Is there a gap in a qutrit chain with the moves 01 ↔ 10 and 12 ↔ 21?

Each site of an infinite chain has the states |0⟩, |1⟩, |2⟩, and H = Σhᵢ, where hᵢ acts on 2 consecutive sites as P₁ + P₂ + P₃, with orthogonal projectors on
P₁: 2|01⟩ − |10⟩
P₂: 3|12⟩ − 2|21⟩
P₃: the span of |11⟩, |20⟩, |22⟩
Bound Δ, the infimum of the positive spectrum over all finite defects and domain walls between zero-energy states.

All bounds are rounded outwards (lower ones down, upper ones up). The percentage width comes from the printed bounds, as does the percentage after “at least”, which is rounded down.

The moves conserve the counts N(1) and N(2). Up to period 3, the repeating pattern on which no term acts is 0.

Upper bounds. H maps a finite defect in such patterns only to other shapes and positions of it, and any positive level among these is at least Δ (z is the Bloch phase per step, tried at ±1). A search of hundreds of defects for low levels gave this example:
- …000 1 000… only hops, in steps of 1. On it 5H = 5 − 2z − 2z⁻¹. At z = 1 this is 1/5.

On 3 sites, h₁+h₂ splits the strings on which it acts into connected classes:
001 010 100: [[4,−2,0], [−2,5,−2], [0,−2,1]]/5, eigenvalues 0, 3/5, 7/5
011 101 110: [[9,−2,0], [−2,5,−2], [0,−2,6]]/5, eigenvalues 3/5, 7/5, 2
012 021 102: [[97,−30,−26], [−30,20,0], [−26,0,13]]/65, characteristic polynomial x(65x² − 130x + 29), eigenvalues 0, (65 − 6√65)/65, (65 + 6√65)/65
020 (and 3 more with this spectrum): 1
111 (and 2 more with this spectrum): 2
112 121 211 (and 1 more with this spectrum): [[22,−6,0], [−6,13,−6], [0,−6,17]]/13, eigenvalues 7/13, 19/13, 2
120 201 210: [[110,0,−30], [0,117,−26], [−30,−26,33]]/65, characteristic polynomial (x − 2)(65x² − 130x + 29), eigenvalues (65 − 6√65)/65, (65 + 6√65)/65, 2

A short certificate, checked exactly, is M = 0.452{h₁,h₂} + 0.548{h₂,h₃} + {h₁,h₃} + ΣᵢΣ_P aᵢ(P) Pᵢ ≥ 0, where h = ΣP:
projector | a₁, a₂, a₃ | 1 − Σa
P₁ | 0.16, 0.676, 0.103 | 0.061
P₂ | 0.164, 0.42, 0.355 | 0.061
P₃ | 0.269, 0.419, 0.251 | 0.061
The anticommutators have total weight 1 at each distance up to 2, as in H², and farther terms commute and have products ≥ 0. So the translates of M add up to at most H² − 0.061H, and Δ ≥ 0.061.

Lower bounds. Let εₘ be the least nonzero level of m consecutive terms with open ends. Terms more than 1 apart commute, so their products are ≥ 0, and ‖h‖ ≤ 1. Squaring the block and adding its translates, as Knabe did, then gives Δ ≥ (mεₘ − 1)/(m − 1), which no length below makes positive. Gosset and Mozgunov's weights j(m + 1 − j) on the terms give (ε₇ − 1/12) at m = 7. More flexibly, a semidefinite program makes Σᵢⱼhᵢhⱼ/(m − |i − j|) − γΣhᵢ/m + Y⊗1 − 1⊗Y ≥ 0 on the block, where Y acts on the excited states of m − 1 terms, within each class of strings that they connect. Over all translates Y cancels and only distant products are missing, so H² ≥ γH and Δ ≥ γ.
m | largest matrix | εₘ ≥ | in the class of | Gosset–Mozgunov | unknowns in Y | γ | seconds
2 | 3 | 0.2557 | 012 | none | 5 | fails (≈ −0.41) | 0.02
3 | 6 | 0.1551 | 0012 | none | 37 | 0.1909 | 0.1
4 | 10 | 0.1300 | 00012 | none | 191 | 0.199999 | 0.3
5 | 20 | 0.1221 | 000012 | none | – | not run | 0.08
6 | 35 | 0.1192 | 0000012 | 0.0125 | – | not run | 0.2
7 | 70 | 0.1181 | 00000012 | 0.0347 | – | not run | 0.4

What mattered at m = 4. Each version of that inequality is limited by a worst block state (uncertified), whose products at distance 0, 1, … add up to about the best γ, in units of its energy. With Y = 0 it has 3, 16, 47, 34% of its energy on successive terms, whereas Y forces equal shares.
version | % of its energy in the leading parts of h | products by distance | γ
Y = 0 | P₁: 66, P₂: 34 | 1.000, −1.160, ≈0, ≈0 | none
no products beyond distance 1 | P₃: 41, P₂: 33, P₁: 26 | 1.000, −1.047 | none
full | P₁: 100 | 1.000, −0.800, ≈0, ≈0 | 0.199999

So 0.199999 ≤ Δ ≤ 1/5, a width of under 0.001% of the upper bound. The level ε₇ ≤ 0.1182, with <1, 1, 3, 7, 17, 42, 30% of its energy on successive terms, lies at least 40% below Δ: the ends put it inside the bulk gap.